Three electrons in a triple well, in one dimension

Three electrons (ħ = m = 1) move in the continuum on the whole line, in the potential v(x) = −4 exp(−(x + 2)²) − 4.5 exp(−x²) − 4 exp(−(x − 2)²). They have the softened Coulomb repulsion w(r) = 2/√(r² + 1). E is the lowest doublet, and E′ the lowest quartet.

Bounds, including those on v and orbital energies, are rounded outwards (lower ones down, upper ones up). Gaps come from the printed numbers.

Cutting the line at ±6 with Neumann conditions can only lower E, and v ≥ −0.001 outside. With one, two or three electrons out there, their repulsion dropped and the rest bounded as below, the energy is at least −6.205 − 0.001 = −6.206, −3.752 − 2 × 0.001 = −3.754 or −3 × 0.001 = −0.003. So a lower bound for |x| < 6 holds on the whole line, up to −6.206.

Inside the cuts, orbitals 1 to 5 have energies of at least −3.752, −3.149, −2.808, −1.689, −0.848. Dropping w gives E ≥ −2 × 3.752 − 3.149 = −10.653.

A preliminary trial state gives E ≤ −7.55. Bazley's inequality w ≥ P[P(w + c)⁻¹P]⁻¹P − c holds for any projection P and shift c > 0. If P keeps the orbital products with energy under the cutoff −7.55 + 3c, all others stay at or above −7.55, and a finite matrix gives the bound. Projected singly, the pairs in the orbitals (1,1,2), even or odd under exchange, would trade means for harmonic means:
pair | number | ⟨w⟩ | 1/⟨1/(w + 0.2)⟩ − 0.2
(1,1) even | 1 | 1.497 | 1.372
(1,2) odd | 1.5 | 1.105 − 0.181 ≈ 0.924 | 0.846
(1,2) even | 0.5 | 1.105 + 0.181 ≈ 1.286 | 1.161
First order is about −10.653 + 1.497 + 1.5 × 0.924 + 0.5 × 1.286 ≈ −7.127. The cutoff −6.95 keeps 29 doublets and gives −7.555. The best trial state's main configurations in the first eight orbitals have these uncertified weights.
orbitals | energy | in that matrix's lowest state | in the best trial state
(1,1,2) | −2 × 3.752 − 3.149 = −10.653 | 0.6610 | 0.6558
(1,2,3) | −3.752 − 3.149 − 2.808 = −9.709 | 0.2918 | 0.2949
(1,1,4) | −2 × 3.752 − 1.689 = −9.193 | 0.0290 | 0.0291
(2,3,3) | −3.149 − 2 × 2.808 = −8.765 | 0.0074 | 0.0076
(1,3,4) | −3.752 − 2.808 − 1.689 = −8.249 | 0.0063 | 0.0065
(1,2,5) | −3.752 − 3.149 − 0.848 = −7.749 | 0.0031 | 0.0032
(3,3,4) | −2 × 2.808 − 1.689 = −7.305 | 0.0009 | 0.0009
all others | – | 0.0005 | 0.0020

Rayleigh–Ritz with walls at ±6 gives upper bounds, and gaps are relative to w's effect, 3.10.
c | cutoff | Neumann states | lower | upper | gap | time
0.2 | −6.95 | 29 | −7.5543 | −7.5449 | 0.30% | 30 ms
0.7 | −5.45 | 71 | −7.5515 | −7.5500 | 0.048% | 40 ms
1.5 | −3.05 | 186 | −7.55064 | −7.55039 | 0.0081% | 50 ms
3 | 1.45 | 601 | −7.550493 | −7.550460 | 0.0011% | 0.16 s
5 | 7.45 | 1445 | −7.5504759 | −7.5504689 | 0.00023% | 1.1 s
So −7.5504759 ≤ E ≤ −7.5504689. Removing electrons in turn (the least spin is lowest, by Lieb–Mattis) leaves two electrons in [−6.20418, −6.20417], costing 1.3462889 to 1.3463059, then one electron in [−3.75191, −3.75189], costing 2.45226 to 2.45229.

The same method encloses the other state.
state | bound without w (inside the cuts) | main orbitals and weight | lower | upper | minus E
lowest quartet | −9.709 | (1,2,3), 95% | −7.2100204 | −7.2100127 | [0.3404485, 0.3404632]

Other repulsions give:
w | E | E′ − E
0.2/√(r² + 1) | [−10.30382, −10.30380] | [0.85509, 0.85512]
0.5/√(r² + 1) | [−9.79740, −9.79737] | [0.73288, 0.73292]
1/√(r² + 1) | [−8.99804, −8.99799] | [0.56324, 0.56330]
3/√(r² + 1) | [−6.24233, −6.24226] | [0.21746, 0.21758]